The fourth gap of the optical superlattice −3 cos 2x − 4 cos 6x − 6 cos 8x

An atom on the infinite line has H = −d²/dx² + V with V = −3 cos 2x − 4 cos 6x − 6 cos 8x, of period π, in recoil units. Bound the gap between bands 4 and 5.

Bounds are rounded outwards (lower ones down, upper ones up). Percentages, and bounds on the gap for this V, come from the printed numbers.

V is even, so by Floquet theory gap n lies between the levels aₙ and bₙ that grow out of cos nx and sin nx. Here they are a₄ and b₄, of period π. Adding the amplitudes gives V ≥ v = −13.

a₄ is the third level among 1, cos 2x, cos 4x, …, where
V × 1 = −3 cos 2x − 4 cos 6x − 6 cos 8x
V cos 2x = −1.5 − 3.5 cos 4x − 3 cos 6x − 2 cos 8x − 3 cos 10x
V cos 4x = −3.5 cos 2x − 3 cos 4x − 1.5 cos 6x − 2 cos 10x − 3 cos 12x
Twice the mean of f(H − E)g, for f and g up to cos 4x, is the matrix

  [−2E, −3, 0]
  [−3, 4 − E, −3.5]
  [0, −3.5, 13 − E]

At E = 14.24 its pivots in Gaussian elimination (exact in sign) are −28.5, −9.92 and −0.00562. As three are negative, min–max gives a₄ < 14.24. On the omitted waves H − E ≥ q² + v − E, where q ≥ 6 is the wave number. So the Schur complement is at least the matrix minus Σ uuᵀ/(q² + v − E), with u each wave's column of couplings. For the lower bound take E = 14.12:

omitted | u | denominator
cos 6x | (−4, −3, −1.5) | 36 − 13 − 14.12 = 8.88
cos 8x | (−6, −2, 0) | 64 − 13 − 14.12 = 36.88
cos 10x | (0, −3, −2) | 100 − 13 − 14.12 = 72.88
cos 12x | (0, 0, −3) | 144 − 13 − 14.12 = 116.88

The entries that change are
(1, 1): −28.24 − 16/8.88 − 36/36.88 ≈ −31.0179406
(1, 2): −3 − 12/8.88 − 12/36.88 ≈ −4.6767310
(1, 3): 0 − 6/8.88 ≈ −0.6756757
(2, 2): −10.12 − 9/8.88 − 4/36.88 − 9/72.88 ≈ −11.3654641
(2, 3): −3.5 − 4.5/8.88 − 6/72.88 ≈ −4.0890839
(3, 3): −1.12 − 2.25/8.88 − 4/72.88 − 9/116.88 ≈ −1.5052652

The pivots become −31.0, −10.7 and 0.000761. As only two are negative, a₄ ≥ 14.12.

b₄ is the second level among sin 2x, sin 4x, sin 6x, …, where
V sin 2x = 0.5 sin 4x + 3 sin 6x − 2 sin 8x − 3 sin 10x
V sin 4x = 0.5 sin 2x + 3 sin 4x − 1.5 sin 6x − 2 sin 10x − 3 sin 12x
V sin 6x = 3 sin 2x − 1.5 sin 4x − 1.5 sin 8x − 2 sin 12x − 3 sin 14x
Up to sin 6x the matrix is

  [4 − E, 0.5, 3]
  [0.5, 19 − E, −1.5]
  [3, −1.5, 36 − E]

At E = 18.91 its pivots are −14.9, 0.107 and −0.648. As two are negative, b₄ < 18.91. For the lower bound take E = 18.74:

omitted | u | denominator
sin 8x | (−2, 0, −1.5) | 64 − 13 − 18.74 = 32.26
sin 10x | (−3, −2, 0) | 100 − 13 − 18.74 = 68.26
sin 12x | (0, −3, −2) | 144 − 13 − 18.74 = 112.26
sin 14x | (0, 0, −3) | 196 − 13 − 18.74 = 164.26

The entries that change are
(1, 1): −14.74 − 4/32.26 − 9/68.26 ≈ −14.9958
(1, 2): 0.5 − 6/68.26 ≈ 0.4121
(1, 3): 3 − 3/32.26 ≈ 2.9070
(2, 2): 0.26 − 4/68.26 − 9/112.26 ≈ 0.1212
(2, 3): −1.5 − 6/112.26 ≈ −1.5534
(3, 3): 17.26 − 2.25/32.26 − 4/112.26 − 9/164.26 ≈ 17.0998

The pivots become −15.0, 0.133 and 1.28. As only one is negative, b₄ ≥ 18.74.

So 4.5 ≤ b₄ − a₄ ≤ 4.79. With other numbers of waves in each sector:

waves | a₄ | b₄ | uncertainty/gap | time
3 | [14.12, 14.24] | [18.74, 18.91] | 6.3% | 2 ms
4 | [14.136, 14.222] | [18.74, 18.91] | 5.5% | 2 ms
5 | [14.137, 14.218] | [18.757, 18.849] | 3.7% | 2 ms
6 | [14.138, 14.210] | [18.76697, 18.76762] | 1.6% | 2 ms
7 | [14.145442, 14.145524] | [18.767013, 18.767114] | 0.0040% | 2 ms
8 | [14.145446, 14.145478] | [18.767014, 18.767092] | 0.0024% | 2 ms
9 | [14.145446, 14.145478] | [18.767016, 18.767035] | 0.0011% | 3 ms
10 | [14.145446, 14.145460] | [18.76701719, 18.76701730] | 0.00031% | 3 ms

The gap therefore lies in [4.62155719, 4.62157130].

Perturbatively, a₄ − b₄ is about twice the amplitude for scattering from wave number −4 to 4. Keeping only forward steps:
−4 → −2 → 0 → 2 → 4: (−1.5)×(−1.5)×(−1.5)×(−1.5)/(12×16×12) ≈ 0.00220
−4 → −2 → 4: (−1.5)×(−2)/12 ≈ 0.250
−4 → 2 → 4: (−2)×(−1.5)/12 ≈ 0.250
−4 → 4: −3
Twice their sum is about −5.00, which is 1.08 times the true value.

Changing one amplitude:

amplitude of cos 8x | a₄ − b₄
6 | [6.56, 6.57]
0 | [0.935, 0.936]
−3 | [−1.86, −1.85]
−6 | [−4.63, −4.62]
−12 | [−10.1, −10.0]
−18 | [−15.5, −15.4]

The change of sign proves that gap 4 closes for some amplitude between −3 and 0.